A dilute three-dimensional Bose gas with a hard core and three repulsive steps

Spinless bosons fill space, with ħ = mass = 1 and a pair potential v(r) that is infinite for r < 0.5, 36 up to r = 0.7, 9 up to r = 0.9, 4 up to r = 1 and 0 beyond. We bound the ground-state energy per particle, e, in the thermodynamic limit, at the densities n = 0.00005, n = 0.000001, n = 5×10⁻⁹ and n = 10⁻¹⁴.

Bounds on e are rounded outwards (lower ones down, upper ones up), and the gaps between them come from the printed numbers. Each k² is rounded down.

Solve ∇²f = vf outwards, with sinh(κr)/r and cosh(κr)/r, κ = √v: κ = 6 gives f′/f = 5.769 at r = 0.7, κ = 3 gives f′/f = 2.738 at r = 0.9 and κ = 2 gives f′/f = 2.076 at r = 1. Matching 1 − a/r gives the scattering length a = 2.076/3.076 = 0.6749. Energies marked * are in units of the dilute limit, 2πna.

Dyson's lemma. If −∇²f + vf = k²f has f > 0 and f′ ≥ 0 up to R, then integrating along rays in the other particles' Voronoi cells gives H ≥ k²X/2, where X counts the particles with a neighbour within R. The others form a packing, so their share is at most √2/(nR³) (Hales), and e ≥ k²(1 − share)/2.

From above, take such an f with f′(b) just above 0, scaled to 1 from b on. Its product over pairs has e = (n/2)∫g(v − ½∇²ln f) (Jackson–Feenberg). The bracket is nonnegative, and as f ≤ 1 the pair distribution obeys g ≤ f²/(1 − h)², with h = n∫(1 − f²). So e ≤ e₂/(1 − h)², where e₂ = (n/2)∫(f′² + vf²).

Quantity | n = 0.00005 | n = 0.000001 | n = 5×10⁻⁹ | n = 10⁻¹⁴
na³ | 0.0000154 | 3.07×10⁻⁷ | 1.54×10⁻⁹ | 3.07×10⁻¹⁵
R | 38 | 140 | 860 | 70000
k² | 0.0000381 | 7.44×10⁻⁷ | 3.18×10⁻⁹ | 5.9×10⁻¹⁵
packed share | 0.515 | 0.515 | 0.445 | 0.4123
e* ≥ | 0.0435 | 0.0425 | 0.0416 | 0.0408
b | 15 | 50 | 300 | 20000
h | 0.01954 | 0.00429 | 0.000765 | 6.79×10⁻⁶
e₂* | 1.05658 | 1.0164 | 1.0027 | 1.0000
e* ≤ | 1.0992 | 1.0252 | 1.0043 | 1.0001

Cells (Lieb–Yngvason). In Neumann cells of side ℓ, keep a share η of the kinetic energy, with gap Δ = ηπ²/(2ℓ²), and turn the rest into UX, with U = (1 − η)k²/2. In the constant state |0⟩ of p particles, let q be the chance that a pair is within R, and q₀ ≤ 1 its value without walls. Then ⟨X⟩ ≥ x = p(q/q₀)(1 − (1 − q₀)^(p−1)), and counting pairs gives ⟨X²⟩/⟨X⟩ ≤ w = min(p, p(p − 1)q[2 + (p − 2)(4q₀ + (p − 3)q)]/x). Since X ≥ X|0⟩⟨0|X/⟨X⟩, the cell's energy Eₚ is at least the smaller root of E² − (Δ + Uw)E + ΔUx, and E₁ = 0. If Eₚ ≥ μp − c up to a p at which Eₚ ≥ μp, superadditivity extends that to all p, and e ≥ μ − c/(nℓ³). The tables show a few p, and their x, w and Eₚ* use unrounded inputs.

n = 0.00005: ℓ = 35, R = 15, k² = 0.000651 and η = 0.32 give Δ* = 6.08, U* = 1.04 and q = 0.1929. Take μ* = 0.3052.
p | 2 | 4 | 6
x | 0.3857 | 1.635 | 3.035
w | 2.000 | 4.000 | 6.000
Eₚ* | 0.3116 | 1.138 | 1.832
Eₚ* − μ*p | −0.2988 | −0.0828 | 0.0008
The worst of all p ≤ 6 is p = 1, so e* ≥ 0.3052 − 0.3052/2.14375, which certifies 0.162.

n = 0.000001: ℓ = 140, R = 45, k² = 0.0000228 and η = 0.25 give Δ* = 14.8, U* = 2.02 and q = 0.09411. Take μ* = 0.4976.
p | 2 | 6 | 10
x | 0.1882 | 2.140 | 5.008
w | 2.000 | 6.000 | 10.00
Eₚ* | 0.3033 | 2.635 | 4.994
Eₚ* − μ*p | −0.6919 | −0.3506 | 0.018
The worst of all p ≤ 10 is p = 2, so e* ≥ 0.4976 − 0.6919/2.744, which certifies 0.245.

n = 5×10⁻⁹: ℓ = 1100, R = 200, k² = 2.54×10⁻⁷ and η = 0.22 give Δ* = 42.3, U* = 4.67 and q = 0.02034. Take μ* = 0.7217.
p | 2 | 3 | 6 | 12 | 17
x | 0.04068 | 0.1205 | 0.5802 | 2.371 | 4.601
w | 2.000 | 2.127 | 2.784 | 5.478 | 9.357
Eₚ* | 0.1562 | 0.4600 | 2.158 | 7.799 | 12.34
Eₚ* − μ*p | −1.2872 | −1.7051 | −2.1722 | −0.8614 | 0.0711
The worst of all p ≤ 17 is p = 6, so e* ≥ 0.7217 − 2.1722/6.655, which certifies 0.395.

n = 10⁻¹⁴: ℓ = 150000, R = 12000, k² = 1.17×10⁻¹² and η = 0.076 give Δ* = 393, U* = 12.7 and q = 0.001957. Take μ* = 1.4480.
p | 2 | 17 | 34 | 71 | 108
x | 0.003914 | 0.5238 | 2.122 | 9.040 | 20.23
w | 2.000 | 2.581 | 4.362 | 12.67 | 27.60
Eₚ* | 0.046857 | 6.2533 | 25.101 | 99.555 | 179.11
Eₚ* − μ*p | −2.849143 | −18.3627 | −24.131 | −3.253 | 22.726
The worst of all p ≤ 108 is p = 34, so e* ≥ 1.4480 − 24.131/33.75, which certifies 0.733.

Result | n = 0.00005 | n = 0.000001 | n = 5×10⁻⁹ | n = 10⁻¹⁴
e* ≥, cells reoptimized for Temple's Ux(Δ − Uw)/(Δ − Ux) | 0.140 | 0.216 | 0.370 | 0.728
best gap/upper bound | 85% | 76% | 61% | 27%